Pairing of 18 active spin-½ atoms in shells of a circular trap: quasi-spin bounds

Above two frozen levels, the model keeps six levels at ε = 0, 1, 2, 3, 4, 5 (in model units), with room for Ω = 3, 4, 5, 6, 7, 8 time-reversed pairs. All 18 spin-½ atoms are paired (seniority 0). With p_j pairs in level j, and S₊ = Σ S_j₊ creating a pair in any state,
H = 2 p₂ + 4 p₃ + 6 p₄ + 8 p₅ + 10 p₆ − G S₊S₋, G = 0.15.
Bound the lowest energy E in this sector.

Bounds are rounded outwards (lower ones down, upper ones up), and the terms that go into them to the safe side. Gaps come from the printed numbers, unless stated otherwise.

The levels are quasi-spins 3/2, 2, 5/2, 3, 7/2, 4, with S_j₊S_j₋ = p_j(Ω_j − p_j + 1). The Fermi sea p = (3, 4, 2, 0, 0, 0) gives E ≤ 16 − 0.15·(3·1 + 4·1 + 2·4) = 13.75. The total quasi-spin is ≤ 33/2, so its Casimir gives S₊S₋ ≤ 9·25 = 225 and E ≥ 16 − 0.15·225 = −17.75. The state φ that attains 225 fills each level to 3/11, and has energy (3/11)·200 − 33.75 ≤ 20.80.

Schur complement. The state φ draws 9 of 33 places without replacement, so its energy variance is (9·24/32)·[1560/33 − (200/33)²] ≤ 71.158. Orthogonal to φ the quasi-spin is ≤ 31/2, so S₊S₋ ≤ 8·24 and H ≥ 16 − 0.15·192 = −12.8. With φ's energy rounded down, the lower root of (20.795 − E)(−12.8 − E) = 71.158 gives E ≥ −14.80.

Pair vibrations (RPA). Close the lowest two levels, with seven pairs and energy 8. Let b = S_j₋/√Ω_j above and S_j₊/√Ω_j below. Then b†b is at most the number of excitations and [b, b†] ≤ 1, so Bogoliubov's sum of squares for true bosons, if stable, still bounds H from below. Give the bosons the coupling 0.068, and bound the other 0.082 of G by the Casimir. The modes solve
3/z + 4/(z − 2) + 5/(4 − z) + 6/(6 − z) + 7/(8 − z) + 8/(10 − z) = 1/0.068.
At z = 3.067 the left side is at most 0.9782 + 3.7489 + 5.3591 + 2.0457 + 1.4191 + 1.1540 < 1/0.068, so this chemical potential is stable, and the roots below that are ≤ 0.233 and 2.751. Their shifts from the closed levels give the zero-point energy, and the two extra pairs count at the chemical potential, so E ≥ 8 + 2·3.067 − (0.233 − 0) − (2.751 − 2) − 0.082·225 ≥ −5.30.

Two-level pieces. Write H as a sum of five pieces, each with one step of the spectrum and a share of G, so that E is at least the sum of their minima. With q pairs above level k, a piece is tridiagonal in q, for two quasi-spins that Perron–Frobenius makes maximal.
k | piece | quasi-spins | q | lowest ≥
1 | 2 q − 0.0045 S₊S₋ | 3/2, 15 | 6 to 9 | 11.306
2 | 2 q − 0.0525 S₊S₋ | 7/2, 13 | 2 to 9 | −0.876
3 | 2 q − 0.0525 S₊S₋ | 6, 21/2 | 0 to 9 | −4.264
4 | 2 q − 0.039 S₊S₋ | 9, 15/2 | 0 to 9 | −4.752
5 | 2 q − 0.0015 S₊S₋ | 25/2, 4 | 0 to 8 | −0.231
Piece 1 has diagonal (11.3115, 13.226, 15.1585, 17.109) and off-diagonal −0.0045·(√504, √736, √594). Shifted by −11.306, its pivots are 0.00550, 0.0644, 3.62, 5.8 > 0.
Piece 2 has diagonal (1.0075, 1.59, 2.3825, 3.385, 4.5975, 6.02, 7.6525, 9.495) and off-diagonal −0.0525·(√504, √1104, √1650, √2016, √2100, √1824, √1134). Shifted by 0.876, its pivots are 1.88, 1.73, 1.50, 1.23, 0.938, 0.726, 1.60, 8.4 > 0.
Summing all five, E ≥ 1.18.

Barta. No off-diagonal element of H is positive, so E is at least the least local energy Hψ/ψ of any ψ > 0. With the amplitude Π x_j^p_j on each placement of the 9 pairs, Hψ/ψ = Σ 2ε_j p_j − G[9 + (Σ p_j/x_j)(Σ (Ω_j − p_j) x_j)]. For x = 1, 0.908, 0.467, 0.307, 0.238, 0.194, the five lowest of the 1,541 fillings p and the highest are
(0, 0, 0, 0, 1, 8): 88 − 0.15·(9 + 45.439·12.237) ≥ 3.24
(0, 0, 0, 0, 2, 7): 86 − 0.15·(9 + 44.486·12.193) ≥ 3.28
(0, 0, 0, 0, 7, 2): 76 − 0.15·(9 + 39.722·11.973) ≥ 3.31
(3, 0, 5, 1, 0, 0): 26 − 0.15·(9 + 16.964·8.385) ≥ 3.31
(0, 0, 0, 0, 3, 6): 84 − 0.15·(9 + 43.533·12.149) ≥ 3.31
(0, 4, 0, 0, 0, 5): 58 − 0.15·(9 + 30.179·9.425) ≥ 13.98
So E ≥ 3.24.

The projected BCS state (S₁₊ + 0.63 S₂₊ + 0.35 S₃₊ + 0.21 S₄₊ + 0.15 S₅₊ + 0.11 S₆₊)⁹|0⟩/9! has a squared norm of about 0.201, the t⁹ coefficient of (1 + t)³ (1 + 0.3969 t)⁴ (1 + 0.1225 t)⁵ (1 + 0.0441 t)⁶ (1 + 0.0225 t)⁷ (1 + 0.0121 t)⁸. It has ⟨p⟩ ≈ 2.52, 2.66, 1.82, 0.983, 0.626, 0.398 and, from unrounded values, Σ 2ε_j⟨p_j⟩ ≤ 27.4761 and ⟨S₊S₋⟩ ≥ 140.4161, so E ≤ 27.4761 − 0.15·140.4161 ≤ 6.414. Barta's least and greatest local energies Hψ/ψ for a converged ψ > 0 (1,541 components, 70 ms) give 6.377 ≤ E ≤ 6.378, with ⟨p⟩ ≈ 2.52, 2.66, 1.83, 0.998, 0.597, 0.402. That upper bound is a gain of 7.372 on the sea, of which this projected state misses 0.49%.

The column G = 0.15 gives the gap from each lower bound above to 6.378, as a share of that gain. The other two use their own gains, and retuned, unrounded bounds.
method | G = 0.0375 | G = 0.15 | G = 0.6 | time
Casimir | 4207% | 327% | 38% | <1 ms
Schur | 4525% | 287% | 20% | <1 ms
bosons | 80% | 158% | 25% | 0.1 s
two-level pieces | 687% | 71% | 2.7% | 0.1 s
Barta | 358% | 43% | 1.3% | 60 ms